Matching powers in a factorization for a sech-type well on the line

(a) A particle on the line has H = −d²/dx² + V with V = −(143/4) sech²x + 46 sech⁴x − 26 sech⁶x + 7 sech⁸x − sech¹⁰x (ħ²/2m = 1). E₀ is its lowest energy. Choose the factorization so as to cancel as much of V as possible. Does it give E₀ exactly?
(b) As in (a), with V = −(141/4) sech²x + 46 sech⁴x − 26 sech⁶x + 7 sech⁸x − sech¹⁰x.

Bounds are rounded outwards (lower ones down, upper ones up). Gaps and percentages come from the rounded numbers as printed.

(a) The ground state has no node, so work among even states. Put y = sech²x ∈ (0, 1], so that y′ = −2y tanh x, tanh²x = 1 − y and V = −143y/4 + 46y² − 26y³ + 7y⁴ − y⁵.

For real W(x), integrating ‖ψ′ + Wψ‖² by parts gives H = A†A + U, with A = d/dx + W and U = V + W′ − W². As A†A ≥ 0, E₀ ≥ inf U, and a number lies under U if the difference can be written with no negative term. Take W = (k + by + ay²) tanh x, and cancel the coefficients in U of
  y⁵: a² − 1 = 0, take a = 1
  y⁴: −a² + 2ab + 7 = 2b + 6 = 0, so b = −3
  y³: −2ab + 2ak + b² + 5a − 26 = 2k − 6 = 0, so k = 3

With W = (3 − 3y + y²) tanh x,
  W′ = 9y − 13y² + 5y³ and W² = 9 − 27y + 33y² − 21y³ + 7y⁴ − y⁵
  U = y/4 − 9
  U + 9 = y/4 ≥ 0
so E₀ ≥ −9, though not with equality, as U isn't constant.

It pays to cancel less. For W = (47/16 − 3y + y²) tanh x,
  W′ = 143y/16 − 13y² + 5y³ and W² = 2209/256 − 6721y/256 + 65y²/2 − 167y³/8 + 7y⁴ − y⁵
  U = −2209/256 − 143y/256 + y²/2 − y³/8
  U + 53/6 = 157/768 − 143y/256 + y²/2 − y³/8 = (y − 3/4)²(5/16 − y/8) + (11/384 − 5y/256) ≥ 0
so E₀ ≥ −53/6 > −8.8334.

Upper bound. The mean energy of any trial state is at least E₀. Take ψ = φ = sech²x, so that ψ′/φ = −2 tanh x. Averaging over the normalized φ², ⟨yⁿ⁺¹⟩/⟨yⁿ⟩ = 2(n + 2)/(2n + 5), so ⟨y⟩ = 4/5, ⟨y²⟩ = 24/35, ⟨y³⟩ = 64/105, ⟨y⁴⟩ = 128/231 and ⟨y⁵⟩ = 512/1001. Then
  kinetic = ⟨4 − 4y⟩ = 4 − 16/5 = 4/5
  potential = ⟨−143y/4 + 46y² − 26y³ + 7y⁴ − y⁵⟩ = −143/5 + 1104/35 − 1664/105 + 128/33 − 512/1001 = −9547/1001
and E₀ ≤ 4/5 − 9547/1001 = −43731/5005 < −8.7374.

A more flexible state does better. Take ψ = (1 − y/2)φ with φ = (sech x)^(5/2), so that ψ′/φ = (9y/4 − 5/2) tanh x. Averaging over the normalized φ², ⟨yⁿ⁺¹⟩/⟨yⁿ⟩ = (2n + 5)/(2(n + 3)), so ⟨y⟩ = 5/6, ⟨y²⟩ = 35/48, ⟨y³⟩ = 21/32, ⟨y⁴⟩ = 77/128, ⟨y⁵⟩ = 143/256, ⟨y⁶⟩ = 2145/4096 and ⟨y⁷⟩ = 12155/24576. Then
  norm = ⟨1 − y + y²/4⟩ = 1 − 5/6 + 35/192 = 67/192
  kinetic = ⟨25/4 − 35y/2 + 261y²/16 − 81y³/16⟩ = 25/4 − 175/12 + 3045/256 − 1701/512 = 367/1536
  potential = ⟨−143y/4 + 327y²/4 − 1295y³/16 + 89y⁴/2 − 29y⁵/2 + 11y⁶/4 − y⁷/4⟩ = −715/24 + 3815/64 − 27195/512 + 6853/256 − 4147/512 + 23595/16384 − 12155/98304 = −108499/32768
and E₀ ≤ (367/1536 − 108499/32768)/(67/192) < −8.8039.

So −8.8334 ≤ E₀ ≤ −8.8039, a gap of 2.6% of the zero-point energy (1.13). Numerically (uncertified) E₀ ≈ −8.80768. On the same scale the lower bounds −9.0000 and −8.8334 miss it by 17% and 2.3%, and the upper bounds −8.7374 and −8.8039 by 6.2% and 0.33%.

(b) Put y = sech²x ∈ (0, 1], so that y′ = −2y tanh x, tanh²x = 1 − y and V = −141y/4 + 46y² − 26y³ + 7y⁴ − y⁵.

Take W = (k + by + ay²) tanh x, and cancel the coefficients in U of
  y⁵: a² − 1 = 0, take a = 1
  y⁴: −a² + 2ab + 7 = 2b + 6 = 0, so b = −3
  y³: −2ab + 2ak + b² + 5a − 26 = 2k − 6 = 0, so k = 3

With W = (3 − 3y + y²) tanh x,
  W′ = 9y − 13y² + 5y³ and W² = 9 − 27y + 33y² − 21y³ + 7y⁴ − y⁵
  U = 3y/4 − 9
  U + 9 = 3y/4 ≥ 0
so E₀ ≥ −9, though not with equality, as U isn't constant.

It pays to cancel less. For W = (7/3 − 5y/3) tanh x,
  W′ = 17y/3 − 5y² and W² = 49/9 − 119y/9 + 95y²/9 − 25y³/9
  U = −49/9 − 589y/36 + 274y²/9 − 209y³/9 + 7y⁴ − y⁵
  U + 103/12 = (1 − y)[(y − 1/2)²[(y − 5/2)² + 103/18] + 7/48] ≥ 0
so E₀ ≥ −103/12 > −8.584.

Upper bound. Take ψ = φ = (sech x)^(3/2), so that ψ′/φ = −(3/2) tanh x. Averaging over the normalized φ², ⟨yⁿ⁺¹⟩/⟨yⁿ⟩ = (2n + 3)/(2(n + 2)), so ⟨y⟩ = 3/4, ⟨y²⟩ = 5/8, ⟨y³⟩ = 35/64, ⟨y⁴⟩ = 63/128 and ⟨y⁵⟩ = 231/512. Then
  kinetic = ⟨9/4 − 9y/4⟩ = 9/4 − 27/16 = 9/16
  potential = ⟨−141y/4 + 46y² − 26y³ + 7y⁴ − y⁵⟩ = −423/16 + 115/4 − 455/32 + 441/128 − 231/512 = −4563/512
and E₀ ≤ 9/16 − 4563/512 = −4275/512 < −8.349.

So −8.584 ≤ E₀ ≤ −8.349, a gap of 21% of the zero-point energy (1.13). Numerically (uncertified) E₀ ≈ −8.4261. On the same scale the lower bounds −9.000 and −8.584 miss it by 51% and 14%, and the upper by 6.8%.